Moments of a positive wave function for a sextic potential in two dimensions

(a) A particle in two dimensions has H = −∇² + V with V = r⁶ + 4r⁴ − 6r² (ħ²/2m = 1). E₀ is its lowest energy. Enclose E₀ by the method of Handy and Bessis, with no trial state.
(b) As in (a), with V = 4r⁶ + 8r⁴ − 6r².

Bounds are rounded outwards (lower ones down, upper ones up). Gaps and percentages come from the rounded numbers as printed.

(a) The ground state has no node, so work among radial states. Here ∇²ψ = ψ″ + ψ′/r, with weight r.

The lowest eigenfunction ψ is positive, so μₙ = (r²ⁿ e^(−r⁴/4 − r²), ψ) are moments of a positive measure; set μ₀ = 1. Moving H onto the test function gives Eμₙ = (H(r²ⁿ e^(−r⁴/4 − r²)), ψ), which fixes each next moment.

Eμ₀ = 4μ₀ − 6μ₁ gives μ₁ = (4 − E)/6. Now μ₁ ≥ 0, that is E ≤ 4.

Eμ₁ = −4μ₀ + 12μ₁ − 2μ₂ gives μ₂ = (E² − 16E + 24)/12. By Cauchy–Schwarz, μ₀μ₂ − μ₁² ≥ 0, that is E² − 20E + 28 ≥ 0. Its real zeros are near 1.5147 and 18.5. It is negative on [1.52, 4], so E₀ < 1.52.

Eμ₂ = −16μ₁ + 20μ₂ + 2μ₃ gives μ₃ = (E³ − 36E² + 312E − 352)/24. By Cauchy–Schwarz, μ₁μ₃ − μ₂² ≥ 0, that is −E⁴ + 36E³ − 380E² + 1184E − 992 ≥ 0. Its real zeros are near 1.352608, 3.13, 12.0 and 19.5. It is negative for E ≤ 1.3526, so E₀ > 1.3526.

Eμ₃ = −36μ₂ + 28μ₃ + 6μ₄ gives μ₄ = (E⁴ − 64E³ + 1392E² − 10240E + 11584)/144. By Cauchy–Schwarz, μ₂μ₄ − μ₃² ≥ 0, that is −E⁶ + 68E⁵ − 1660E⁴ + 17728E³ − 79616E² + 113920E − 46848 ≥ 0. Its real zeros are near 0.717, 1.362544, 7.70, 12.0, 19.2 and 27.0. It is negative on [1.3626, 1.52], so E₀ < 1.3626.

Eμ₄ = −64μ₃ + 36μ₄ + 10μ₅ gives μ₅ = (E⁵ − 100E⁴ + 4080E³ − 74176E² + 500032E − 552192)/1440. It must be positive. Its real zeros are near 1.358184, 11.9 and 24.7. It is negative on [1.3526, 1.3581], so E₀ > 1.3581.

So 1.3581 ≤ E₀ ≤ 1.3626, a gap of 0.14% of the zero-point energy (3.31). Numerically (uncertified) E₀ ≈ 1.36128. On the same scale the lower bounds 1.3526 and 1.3581 miss it by 0.26% and 0.096%, and the upper bounds 4.0000, 1.5200 and 1.3626 by 80%, 4.8% and 0.040%.

(b) The lowest eigenfunction ψ is positive, so μₙ = (r²ⁿ e^(−r⁴/2 − r²), ψ) are moments of a positive measure; set μ₀ = 1. Moving H onto the test function gives Eμₙ = (H(r²ⁿ e^(−r⁴/2 − r²)), ψ), which fixes each next moment.

Eμ₀ = 4μ₀ − 2μ₁ gives μ₁ = (4 − E)/2. Now μ₁ ≥ 0, that is E ≤ 4.

Eμ₁ = −4μ₀ + 12μ₁ + 6μ₂ gives μ₂ = (−E² + 16E − 40)/12. By Cauchy–Schwarz, μ₀μ₂ − μ₁² ≥ 0, that is −E² + 10E − 22 ≥ 0. Its real zeros are near 3.26795 and 6.73. It is negative for E ≤ 3.267, so E₀ > 3.267.

Eμ₂ = −16μ₁ + 20μ₂ + 14μ₃ gives μ₃ = (−E³ + 36E² − 456E + 1184)/168. By Cauchy–Schwarz, μ₁μ₃ − μ₂² ≥ 0, that is −E⁴ + 26E³ − 138E² − 16E + 752 ≥ 0. Its real zeros are near −2.01, 3.35571, 5.97 and 18.7. It is negative on [3.356, 4], so E₀ < 3.356.

Eμ₃ = −36μ₂ + 28μ₃ + 22μ₄ gives μ₄ = (−E⁴ + 64E³ − 1968E² + 22016E − 53312)/3696. By Cauchy–Schwarz, μ₂μ₄ − μ₃² ≥ 0, that is −E⁶ + 58E⁵ − 766E⁴ − 1312E³ + 41248E² − 64384E − 123264 ≥ 0. Its real zeros are near −6.86, −1.11, 3.335987, 7.11, 18.3 and 37.3. It is negative on [3.267, 3.3359], so E₀ > 3.3359.

So 3.3359 ≤ E₀ ≤ 3.3560, a gap of 0.47% of the zero-point energy (4.31). Numerically (uncertified) E₀ ≈ 3.34057. On the same scale the lower bounds 3.2670 and 3.3359 miss it by 1.7% and 0.11%, and the upper bounds 4.0000 and 3.3560 by 15% and 0.36%.